Band bottom of a hexagonal array of quantum dots with space group P6/mmm

A particle in the infinite continuum has H = −∇²/(4π²) + V. The cell is spanned by two unit vectors 120° apart and a perpendicular one of length 1. With centres in fractional coordinates, V = −1 in a ball of radius 0.41 centred at (0, 0, 0); and V = 0 elsewhere. Bound its least energy E₀.

Bounds are rounded outwards (lower ones down, upper ones up), and each term in a sum's upper bound is rounded up. Percentage widths come from the printed numbers.

The balls fill f = (4π/3)×0.41³/(√3/2) ≈ 0.33336 of the cell. So ⟨V⟩ ≈ −0.33336, its variance is σ² ≈ 0.2222, and −1 ≤ E₀ ≤ −0.333. Wave vectors are listed in the reciprocal basis, so exp(2πi G·r) is periodic for integers G = (h, j, l), and |G|² = (4/3)[h² + hj + j² + 0.75l²]. The ground state is periodic, and every wave but the constant has kinetic energy t = |G|² ≥ 1. Temple's bound is ⟨V⟩ − σ²/(1 − 1 − ⟨V⟩) ≥ −1.000, no better than min V. Capping all those t at 1 lowers H to 1 + V minus the projector on the constant. So E is a lower bound if 1 + V − E is positive, with harmonic mean at least 1. At E = −0.578 that mean is 1/(0.33336/0.578 + 0.66664/1.578) ≈ 1.0008.

The Fourier coefficients are V(G) = V f F S, where F = 3(sin x − x cos x)/x³ at x = 2π|G| × radius, and S is the mean of exp(−2πi G·r) over the centres. Let w sum |V(G)|² over a set of equivalent G, so that by Parseval the w total σ². Off the constant, H ≥ t − 1, so by the Schur complement any E below 0 with Σ w/(t − 1 − E) ≤ ⟨V⟩ − E is a lower bound. Try E = −0.543, with F and w calculated from unrounded values:

G | count | t | x | F | S | w | w/(t − 0.457) ≤
(0, 0, 1) | 2 | 1 | 2.58 | 0.476 | 1 | 0.05030 | 0.0927
(1, 0, 0) | 6 | 4/3 | 2.97 | 0.353 | 1 | 0.08321 | 0.0950
(1, 0, 1) | 12 | 7/3 | 3.94 | 0.101 | 1 | 0.01355 | 0.0073
(1, 1, 0) | 6 | 4 | 5.15 | −0.068 | 1 | 0.00308 | 0.0009
(0, 0, 2) | 2 | 4 | 5.15 | −0.068 | 1 | 0.00103 | 0.0003
(1, 1, 1) | 12 | 5 | 5.76 | −0.086 | 1 | 0.00990 | 0.0022
(2, 0, 0) | 6 | 16/3 | 5.95 | −0.085 | 1 | 0.00479 | 0.0010
(1, 0, 2) | 12 | 16/3 | 5.95 | −0.085 | 1 | 0.00958 | 0.0020

The remaining 0.0468, or 21% of σ², has t ≥ 19/3 and adds at most 0.0080. The total, 0.2094, is under ⟨V⟩ − E ≥ 0.2096, so E₀ ≥ −0.543, which beats −0.578.

In real space, cut out a ball of radius 0.5 around each dot, with a free (Neumann) wall, which can only lower the energy. These don't overlap, and H ≥ 0 between them. At E = −0.619 the radial solution sin(qr)/r has q ≈ 3.878, no node, and u′/u ≈ −2.51 at r = 0.41. The outer solution, with decay rate 4.943 and no slope at the wall, has the lower value −2.52 there. Joined, they make a positive u with Hu ≥ Eu, so E₀ ≥ −0.619, which is no better than −0.543.

Now keep all waves below t = Λ, and write [g] for a function's matrix in them. Schur's bound subtracts ([V²] − [V]²)/(Λ − 1 − E) from [V]. Capping the kinetic energy at Λ replaces [V] by [1/(Λ + V − E)]⁻¹ − Λ + E, since a positive g is at least [1/g]⁻¹. Either way, E is a lower bound if t plus that matrix has no eigenvalue below E.

waves | Λ | Ritz (upper) | Schur | capped | width/(⟨V⟩ − E₀) | time
1 | 1 | −0.33 | −0.67 | −0.58 | 174% | 5 ms
21 | 4 | −0.470 | −0.490 | −0.488 | 13% | 6 ms
59 | 19/3 | −0.4746 | −0.4830 | −0.4823 | 5.4% | 12 ms
145 | 12 | −0.4761 | −0.4795 | −0.4793 | 2.2% | 35 ms
405 | 25 | −0.4769 | −0.4780 | −0.4780 | 0.76% | 0.3 s
1057 | 44 | −0.47716 | −0.47759 | −0.47759 | 0.30% | 4.1 s

So −0.47759 ≤ E₀ ≤ −0.47716. The table's percentages take ⟨V⟩ − E₀ as 0.1438. From 145 waves on, the width falls about as Λ^−1.5. The Ritz state has kinetic energy 0.15, and 62% of its weight in the balls, which fill 33%.

Second-order perturbation theory has Σw/t ≈ 0.0503 + 0.0624 + 0.0058 + 0.0008 + 0.0003 + 0.0020 + 0.0009 + 0.0018, plus at most 0.0074. Its energy, in [−0.466, −0.457], is provably too high.

At other strengths:

V scaled by | ⟨V⟩ | capped, one wave | E₀ from 405 waves
−1 | 0.333 | 0.183 | [0.2336, 0.2345]
0.25 | −0.083 | −0.099 | [−0.0917, −0.0916]
1 | −0.333 | −0.578 | [−0.4780, −0.4769]
4 | −1.333 | −3.393 | [−3.0078, −2.9999]